Bounds on BeHe₂⁶⁺ (isosceles triangle with apex angle 90°, R = 0.6 bohr) carried over from other molecules

Two electrons move in the continuum around fixed nuclei: He(1) and He(2) are each a distance R from Be, at an angle of 90°, where R = 0.6. In atomic units Ĥ = h₁ + h₂ + 1/r₁₂, with h = −∇²/2 − 2/r_He(1) − 4/r_Be − 2/r_He(2). Energies omit the nuclear repulsion, 2·8/0.6 + 4/0.8485 ≈ 31.381. The point group is C2v, with He(1) at (0, 0.42, −0.21), Be at (0, 0, 0.21) and He(2) at (0, −0.42, −0.21). How well do certified results for other charges and sizes bound the energy E of its lowest singlet and triplet, with no new integral?

Bounds are rounded outwards (lower ones down, upper ones up), with L/κ and its weighted sum rounded down and the cost of missing charge up. Percentages come from the printed numbers.

Let another molecule have the certified lower bound L, and fit on some of these centres when enlarged κ times. Scaling gives κT − ΣZ/r + 1/r₁₂ ≥ L/κ with its charges Z, where T is the kinetic energy. Averaging over equivalent placings shares those charges out. From a library of solved molecules of comparable charge and size, a linear program picks some, with weights w that use no more repulsion than Ĥ has (Σw ≤ 1), and leave a share t = 1 − Σwκ ≥ 0 of T. If charges totalling z are missing once w is rounded down, they and tT are bounded like a hydrogenic atom, which costs z²/t for singlets and 5z²/(8t) for triplets. Then E is at least Σ wL/κ less that cost. Each row names a molecule, its charges and the centres that it is put on, and κ is the first two centres' distance here over that in the molecule (rounded up if irrational).

singlets of diatomics | L | κ | Z at He(1) | Z at Be | L/κ | w
Li₂⁴⁺ (3, 3) on He(1), Be | −16.541 | 0.6/0.8 = 0.75 | 1.5 | 3 | −22.055 | 0.488
Be₂⁶⁺ (4, 4) on He(1), He(2) | −23.854 | 0.848528/1 ≈ 0.84853 | 4 | 0 | −28.113 | 0.056
BBe⁷⁺ (5, 4) on Be, He(1) | −37.206 | 0.6/0.6 = 1 | 2 | 5 | −37.206 | 0.323
NC¹¹⁺ (7, 6) on Be, He(1) | −90.585 | 0.6/0.3 = 2 | 3 | 7 | −45.293 | 0.13
weighted sum |  | 0.99651768 | 1.992 | 3.989 | −30.2428 | 0.997

With z = 2·0.008 + 0.011 and t = 0.00348232, E ≥ −30.2428 − 0.2094 = −30.4522.

singlets of up to three centres | L | κ | Z at He(1) | Z at Be | L/κ | w
LiHeH⁴⁺ (2, 3, 1) on He(1), Be, He(2) | −15.128 | 0.6/0.8 = 0.75 | 1.5 | 3 | −20.171 | 4/15
LiHe₂⁵⁺ (2, 3, 2) on He(1), Be, He(2) | −20.810 | 0.6/0.6 = 1 | 2 | 3 | −20.810 | 0.1
BHe₂⁷⁺ (2, 5, 2) on He(1), Be, He(2) | −38.316 | 0.6/0.5 = 1.2 | 2 | 5 | −31.930 | 0.5
Li₃⁷⁺ (3, 3, 3) on He(1), Be, He(2) | −24.161 | 0.6/0.8 = 0.75 | 3 | 3 | −32.215 | 2/15
weighted sum |  | 1 | 2 | 4 | −27.7203 | 1

No charge is missing, so E ≥ −27.7203. From above, the library's best singlet trial function for this shape, that of BHe₂⁷⁺ (2, 5, 2) on He(1), Be, He(2), with κ = 1.2, has T ≤ 23.068, 1/r₁₂ ≤ 2.890 and Σ1/r ≥ 4.294 at He(1)/He(2) and 9.418 at Be, so E ≤ 23.068/1.2² + (2.890 − 4·4.294 − 4·9.418)/1.2 ≤ −27.278.

triplets of diatomics | L | κ | Z at He(1) | Z at Be | L/κ | w
Li₂⁴⁺ (3, 3) on He(1), Be | −14.232 | 0.6/0.8 = 0.75 | 1.5 | 3 | −18.976 | 0.52
BBe⁷⁺ (5, 4) on Be, He(1) | −32.201 | 0.6/0.6 = 1 | 2 | 5 | −32.201 | 0.338
NC¹¹⁺ (7, 6) on Be, He(1) | −72.764 | 0.6/0.3 = 2 | 3 | 7 | −36.382 | 0.106
NC¹¹⁺ (7, 6) on He(1), He(2) | −64.974 | 0.848528/0.5 ≈ 1.69706 | 6.5 | 0 | −38.287 | 0.034
weighted sum |  | 0.99770004 | 1.995 | 3.992 | −25.9098 | 0.998

With z = 2·0.005 + 0.008 and t = 0.00229996, E ≥ −25.9098 − 0.0881 = −25.9979.

triplets of up to three centres | L | κ | Z at He(1) | Z at Be | L/κ | w
LiHe₂⁵⁺ (2, 3, 2) on He(1), Be, He(2) | −16.627 | 0.6/0.6 = 1 | 2 | 3 | −16.627 | 0.25
LiHe₂⁵⁺ (2, 3, 2) on He(1), Be, He(2) | −13.471 | 0.6/1 = 0.6 | 2 | 3 | −22.452 | 0.25
BHe₂⁷⁺ (2, 5, 2) on He(1), Be, He(2) | −29.165 | 0.6/0.5 = 1.2 | 2 | 5 | −24.305 | 0.5
weighted sum |  | 1 | 2 | 4 | −21.9223 | 1

No charge is missing, so E ≥ −21.9223. From above, the library's best triplet trial function for this shape, that of BHe₂⁷⁺ (2, 5, 2) on He(1), Be, He(2), with κ = 1.2, has T ≤ 20.909, 1/r₁₂ ≤ 1.484 and Σ1/r ≥ 4.113 at He(1)/He(2) and 7.020 at Be, so E ≤ 20.909/1.2² + (1.484 − 4·4.113 − 4·7.020)/1.2 ≤ −21.353.

Solving this system directly shows the losses. In brackets is each bound's distance from the direct upper bound, relative to the ionization energy (the ion's ground energy, from a separate trial function, less this level's upper bound: −14.885 + 27.369 = 12.484 for ¹A₁, −14.885 + 21.489 = 6.604 for ³B₂):

spin | direct enclosure | direct, without electron repulsion | carried lower bounds | carried upper bound
singlet | [−27.3693225, −27.3693090] | −29.772 (19%) | −30.4522 (25%), −27.7203 (2.8%) | −27.278 (0.73%)
triplet | [−21.4900623, −21.4899711] | −22.780 (20%) | −25.9979 (68%), −21.9223 (6.5%) | −21.353 (2.1%)

The carried bounds alone put the triplet at least 5.3557 above the singlet.